The vorticity at which a superconducting ring nucleates in a non-uniform field

The linearized Ginzburg–Landau operator H = (−i∇ − A)² acts on the continuum ring 1/2 < r < 1, with ∂ψ/∂r = 0 at r = 1/2 and ∂ψ/∂r = 0 at r = 1. The field is B = 10 − 8r², in the hole too, so A_φ = 5r − 2r³. Which angular factor e^(imφ) has the lowest level E, and what is E?

Bounds are rounded outwards (lower ones down, upper ones up). Gaps come from the printed numbers.

The enclosed flux is Φ = 5r² − 2r⁴ quanta, and sector m has the potential (m − Φ)²/r². Since 1.125 ≤ Φ ≤ 3, any m < 1 or m > 3 has a higher potential everywhere than the nearer of those two, and can't be lowest. Put r = 1/2 + ½x and call the radial function f(x). For f > 0 obeying the boundary conditions, a sector's lowest level lies within the range of Hf/f (Barta). When its numerator and denominator are expanded in x^j(1 − x)^(n − j), with n the larger degree, Hf/f is a weighted mean of the ratios of their coefficients. Numerical solutions suggest separating the sectors at 1.5.

m = 2: Hf = [−(64 + 128x + 64x²)f″ − (64 + 64x)f′ + (49 − 224x + 200x² + 184x³ − 98x⁴ − 64x⁵ + 8x⁶ + 8x⁷ + x⁸)f]/(16 + 32x + 16x²), with f′(1) = 0 and f′(0) = 0.
  f = 4 + x² − 2x³ + x⁴, f′ = 2x − 6x² + 4x³,
  Hf/f = (68 − 512x + 1745x² − 226x³ − 719x⁴ − 696x⁵ − 234x⁶ + 348x⁷ + 42x⁸ − 72x⁹ − 7x¹⁰ + 6x¹¹ + x¹²)/(64 + 128x + 80x² − 32x⁴ + 16x⁶).
The ratios are 68/64 ≈ 1.06, 304/896 ≈ 0.34, 601/5712 ≈ 0.11, 4024/21920 ≈ 0.18, 24952/56368 ≈ 0.44, 79712/102272 ≈ 0.78, 148516/134192 ≈ 1.11, 172640/128288 ≈ 1.35, 126256/88720 ≈ 1.42, 55168/43328 ≈ 1.27, 11968/14208 ≈ 0.84, 256/2816 ≈ 0.09, −256/256 ≈ −1.00, all below 1.5.

m = 1: Hf = [−(64 + 128x + 64x²)f″ − (64 + 64x)f′ + (1 + 32x + 264x² + 120x³ − 114x⁴ − 64x⁵ + 8x⁶ + 8x⁷ + x⁸)f]/(16 + 32x + 16x²).
  f = 11 − 3x² + 2x³, f′ = −6x + 6x²,
  Hf/f = (395 + 736x + 1749x² + 74x³ − 1982x⁴ − 536x⁵ + 670x⁶ + 52x⁷ − 141x⁸ − 8x⁹ + 13x¹⁰ + 2x¹¹)/(176 + 352x + 128x² − 64x³ + 16x⁴ + 32x⁵).
The ratios are 395/176 ≈ 2.24, 5081/2288 ≈ 2.22, 30834/13328 ≈ 2.31, 114110/45968 ≈ 2.48, 280244/104432 ≈ 2.68, 471628/164336 ≈ 2.87, 548312/183088 ≈ 2.99, 436456/144688 ≈ 3.02, 231232/79648 ≈ 2.90, 76800/29152 ≈ 2.63, 14080/6400 ≈ 2.20, 1024/640 ≈ 1.60, all above 1.5.

m = 3: Hf = [−(64 + 128x + 64x²)f″ − (64 + 64x)f′ + (225 − 480x + 136x² + 248x³ − 82x⁴ − 64x⁵ + 8x⁶ + 8x⁷ + x⁸)f]/(16 + 32x + 16x²).
  f = 8 + 11x² − 17x³ + 11x⁴ − 3x⁵, f′ = 22x − 51x² + 44x³ − 15x⁴,
  Hf/f = (392 − 1536x + 8619x² − 13201x³ + 8851x⁴ − 1251x⁵ − 2118x⁶ + 3074x⁷ − 462x⁸ − 506x⁹ + 155x¹⁰ + 47x¹¹ − 13x¹² − 3x¹³)/(128 + 256x + 304x² + 80x³ − 192x⁴ + 32x⁵ + 80x⁶ − 48x⁷).
The ratios are 392/128 ≈ 3.06, 3560/1920 ≈ 1.85, 20763/13360 ≈ 1.55, 92344/56928 ≈ 1.62, 293246/165168 ≈ 1.78, 650682/343520 ≈ 1.89, 1022820/525744 ≈ 1.95, 1159880/598720 ≈ 1.94, 961992/507088 ≈ 1.90, 588840/315488 ≈ 1.87, 266496/140192 ≈ 1.90, 87296/42144 ≈ 2.07, 18944/7680 ≈ 2.47, 2048/640 ≈ 3.20, all above 1.5.

So the ground state has m = 2. Polynomials fitted to flatten Hf/f about the numerical energies, checked exactly, for it and for m = 3, which lies about 1.54 higher:
degree | E ≥ | E ≤ | m = 3 level ≥ | ≤ | E's gap/splitting | seconds
3 | −0.3 | 2.5 | −0.4 | 6.8 | 1.8 | 0.01
4 | 0.0 | 1.3 | 1.0 | 3.4 | 0.84 | 0.009
6 | 0.568 | 0.624 | 2.04 | 2.23 | 0.036 | 0.02
8 | 0.5930 | 0.5968 | 2.125 | 2.141 | 0.0025 | 0.03
11 | 0.594837 | 0.594881 | 2.13234 | 2.13256 | 2.9e-5 | 0.04
15 | 0.594858803 | 0.594858892 | 2.13244932 | 2.13244987 | 5.8e-8 | 0.07

The candidate sectors' lowest levels are about 2.512 (m = 1), 0.595 (m = 2) and 2.132 (m = 3). The commutator bound H ≥ B would claim 2, which is false here: it omits a boundary term.

The lowest sector as B is scaled:
factor | m | lower | upper
0.3 | 1 | 0.3330 | 0.3331
0.55 | 1 | 0.2045 | 0.2046
0.85 | 2 | 0.5577 | 0.5578
1 | 2 | 0.5948 | 0.5949
1.1 | 2 | 0.8154 | 0.8155
So E is lower at factor 0.55 than at 0.3, although the field is stronger.